Densest packings on the maple-leaf lattice that avoid given separations

The infinite maple-leaf lattice consists of the integer points (x, y) with x + 3y not divisible by 7, with metric R² = x² + xy + y². Each site has an occupation n = 0 or 1. Pairs fall into symmetry classes, and no two particles may form a pair of an excluded class.

class | R² | example | pairs per site
1′ | 1 | (1,0) to (0,1) | 1
1″ | 1 | (0,1) to (1,1) | 1/2
2 | 3 | (−1,0) to (0,1) | 1
2′ | 3 | (2,0) to (0,1) | 1
2″ | 3 | (1,0) to (0,2) | 1/2
3 | 4 | (1,0) to (3,0) | 1

Bound the greatest density θ of this hard-core gas, over all configurations, when the excluded classes are {1′, 2, 2′}, {1′, 1″, 2, 2′}, {1′, 1″, 2, 2′, 2″} or {1′, 1″, 2, 2′, 2″, 3}.

An inequality that holds in every state of a small cluster can be averaged over all the cluster's symmetry images. That makes it a linear constraint on θ = ⟨n⟩ in any configuration, periodic or not. Below, a, b, c, … are the values on a cluster's sites, in order, and brackets give the classes of their pairs.

Excluding {1′, 2, 2′}.
On the pair a (1,0), b (0,1) [excluded], ⟨(1−a)(1−b)⟩ = 1 − 2θ ≥ 0. Hence θ ≤ 1/2.
On the triangle a (1,0), b (−1,1), c (0,1) [all pairs excluded], only one particle fits, so 1 − 3θ ≥ 0. Hence θ ≤ 1/3.
With particles only where 2x − y ≡ 1, 6 mod 7 (6-site cell), θ = 1/3 is attained.

Excluding {1′, 1″, 2, 2′}. The bound θ ≤ 1/3 still holds.
With particles only where 2x − y ≡ 2, 4, 10, 12 mod 14 (12-site cell), θ = 1/3 is attained.

Excluding {1′, 1″, 2, 2′, 2″}.
On a (0,−1), b (1,−1), c (2,−1), d (−1,0), e (1,0), f (2,0), g (−1,1), k (0,1), l (1,1), m (2,1), o (0,2), add these lines, whose means follow the arrows:
  −(a + c + d + k) − 2l − 3m − 4g − 5o − 6e → −24θ
  el − bc → 0, in a further class 1, with R² = 1
  ac − fo → 0, in a further class 3, with R² = 4
  3cm − gl − 2km → 0, in a further class 3′, with R² = 4
  dl − cg → 0, in a further class 4, with R² = 7
Over 69 allowed states the least sum is −7, so 7 − 24θ ≥ 0. Hence θ ≤ 7/24.
With particles only where 9x − y ≡ 1, 2, 4, 11, 17, 24, 26, 27, 29, 31, 33, 51, 53, 55 mod 56 (48-site cell), θ = 7/24 is attained.

Excluding {1′, 1″, 2, 2′, 2″, 3}.
On a cluster of 24 sites, optimized weights (not listed), checked on all 4,204 allowed states, give 19 − 72θ ≥ 0. Hence θ ≤ 19/72.
With particles only at (0,−2), (1,−2), (0,−1), (−3,0), (5,0), (0,1), (7,1), (−3,2), (0,2), (2,2), (3,2), (6,2), (7,2), (0,5), with periods (9,−3), (3,6) (54-site cell), θ = 7/27, which is 1/216 short.

excluded classes | sites in the largest cluster that the bound uses | upper bound | packing's density | gap relative to that density
{1′, 2, 2′} | 3 | 1/3 | 1/3 | 0
{1′, 1″, 2, 2′} | 3 | 1/3 | 1/3 | 0
{1′, 1″, 2, 2′, 2″} | 11 | 7/24 | 7/24 | 0
{1′, 1″, 2, 2′, 2″, 3} | 24 | 19/72 | 7/27 | 1.8%